Weighted clusters for the SU(6) Heisenberg model on the J₁–J₂ pyrochlore lattice, J = (1, 1)

SU(6) spins, each with six colours, sit on the infinite J₁–J₂ pyrochlore lattice. Its 3D cell has four sites (A1 to A4), and A2(0,0,1) is A2 shifted by (0,0,1) cells. Each cell's 36 bonds form two symmetry classes:
class 1, J₁ = 1: A1–A2, A1–A2(0,0,1), A1–A3, A1–A3(1,0,0), A1–A4, A1–A4(0,1,0), A2–A3(1,0,0), A2–A3(0,0,−1), A2–A4(0,1,0), A2–A4(0,0,−1), A3–A4, A3–A4(−1,1,0) (first neighbours, making a connected net)
class 2, J₂ = 1: A1–A2(−1,0,0), A1–A2(0,−1,0), A1–A2(1,0,1), A1–A2(0,1,1), A1–A3(0,1,0), A1–A3(0,0,−1), A1–A3(1,−1,0), A1–A3(1,0,1), A1–A4(1,0,0), A1–A4(0,0,−1), A1–A4(−1,1,0), A1–A4(0,1,1), A2–A3, A2–A3(0,1,0), A2–A3(1,0,−1), A2–A3(1,−1,−1), A2–A4, A2–A4(1,0,0), A2–A4(0,1,−1), A2–A4(−1,1,−1), A3–A4(−1,0,0), A3–A4(0,1,0), A3–A4(−1,0,−1), A3–A4(0,1,1) (second neighbours, making a connected net)
H = Σ J Pᵢⱼ counts each bond once. Pᵢⱼ swaps two sites' colours. Bound the ground-state energy per site, e.

Bounds are rounded outwards (lower ones down, upper ones up), and a tiny safety margin can shift even round values. Gaps and percentages come from the printed numbers.

Let p₁, p₂ be the means of ⟨P⟩ over each class. Then e = 3p₁ + 6p₂. The contents of Young diagrams with at most six rows show 6p₁ + 12p₂ ≥ −5 on an 18-arm star. Multiplying by 0.5 gives e ≥ −2.5000.

Any state bounds e from above. These repeat a unit along the given cell vectors, perhaps with commuting or disjoint gates on top, so that interval arithmetic can evaluate them on the infinite lattice.
optimized unit | repeated by | e ≤
four unentangled spins | (1,0,0) (0,1,0) (0,0,1) | 10⁻⁶
two 6-site clusters | (1,0,0) (1,−2,1) (0,1,1) | −1.0277
two 6-site clusters joined by six 2-site gates | (1,0,0) (1,−2,1) (0,1,1) | −1.0277

For Anderson's cluster bound, spread one cell's total couplings, 12 for p₁ and 24 for p₂, over the matching terms in a cluster, to make an operator W. Averaged over its symmetry copies, ⟨W⟩ = 4e in the ground state, so e ≥ λ/4 for its lowest eigenvalue λ. The weights can be tuned, and other terms added with weights that cancel over equivalent places, since neither changes that average. These are four of 28 clusters tried with tuned weights, each the best trade-off of bound and simplicity in its size range, except III, picked as a weaker contrast:
I, a class-1 bond with two of its 26 neighbours: A1, A2, A3(0,1,0), A4(1,0,0)
II, a triangle with four of its 33 neighbours: A1, A2, A4, A3, A3(1,0,0), A2(0,−1,0), A4(0,0,−1)
III, A1 with six of its 18 neighbours: A1, A2, A3, A4, A2(0,0,1), A3(1,0,0), A4(0,1,0)
IV, a class-1 triangle with six of its 31 neighbours: A1, A2, A4(0,1,0), A3, A3(0,1,0), A3(0,0,−1), A1(1,0,0), A4(1,0,0), A2(1,0,1)

The table has certified lower bounds on e, with the number of free weights in brackets. The gap is from a row's best bound to the best trial state's energy, relative to 2.5277, that state's depth below the infinite-temperature energy 1.5.
cluster | sites | bonds by class | equal weights | tuned weights | added pair terms | added three-site terms | gap | seconds
I | 4 | 1+4 | −9.0001 | none free | none free | none free | 315% | <0.1
II | 7 | 8+8 | −7.1453 | −6.8110 (7) | none free | −6.8110 (14) | 229% | 0.3
III | 7 | 12+6 | −7.2501 | −7.0556 (1) | none free | −7.0556 (2) | 238% | 0.3
IV | 9 | 9+12 | −6.0435 | −5.6895 (3) | none free | not run | 184% | 0.7
On IV, tuned weights close 7.1% of the gap from −6.0435 and added pair terms none.

Number the sites of IV from 1 to 9. Each row's terms share its weight evenly.
for | terms | equal weight | mean in a ground state of that W | tuned weight
p₁ | 1–2, 1–3, 2–3 | 4 | −0.820 | 4.4
p₁ | 1–4, 2–6, 3–5 | 4 | −0.876 | 4.7
p₁ | 7–8, 7–9, 8–9 | 4 | −0.818 | 2.9
p₂ | 1–5, 1–6, 2–4, 2–5, 3–4, 3–6 | 12 | −0.908 | 8.4
p₂ | 1–8, 1–9, 2–7, 2–8, 3–7, 3–9 | 12 | −0.269 | 15.6
Equal weights let p₂ be −0.908 on 1–5 but −0.269 on the equivalent 1–8. Tuning gives these two terms the weights 1.4 and 2.6, and both means become −0.591 in a mixture of the tuned W's lowest states. For the Young diagrams [2,2,2,1,1,1], [4,1,1,1,1,1], [3,2,1,1,1,1], [2,2,2,2,1], [3,2,2,1,1], W's lowest levels are −22.7580, −22.5446, −22.4287, −20.0759, −18.6374, and no other sector goes below the least of them. With these rounded weights, interval Cholesky factorization proves W ≥ −22.7580, so e ≥ −5.6895.

No cluster here improves on the −2.5000 worked out above. So −2.5000 ≤ e ≤ −1.0277, which is 1.0277 to 2.5000 below the unentangled state's 0.
uncertified mean | optimum of cluster IV | best trial state | difference × coefficient in e
p₁ | −0.7138 | −0.4167 | 0.8913
p₂ | −0.5914 | 0.0370 | 3.7704
The last column adds up to 4.6617, which differs from cluster IV's gap of 4.6618 owing to rounding.

Retuning cluster II, without added terms, at other values of J₂ gives these bounds, beside its uncertified means:
J₂ | e ≥ | p₁ | p₂
0.25 | −3.5291 | −0.87 | −0.61
0.5 | −4.4563 | −0.86 | −0.63
0.75 | −5.5625 | −0.63 | −0.82
1.25 | −8.0778 | −0.57 | −0.85
1.5 | −9.3524 | −0.56 | −0.85
2 | −11.9131 | −0.55 | −0.86
Used as a trial state at another J₂, the original ground state has energy e + (6p₂)(J₂ − 1), which can't be below that row's bound. Since e ≤ −1.0277, J₂ = 0.25 gives p₂ ≤ (−3.5291 + 1.0277)/(−4.5) ≤ 0.556.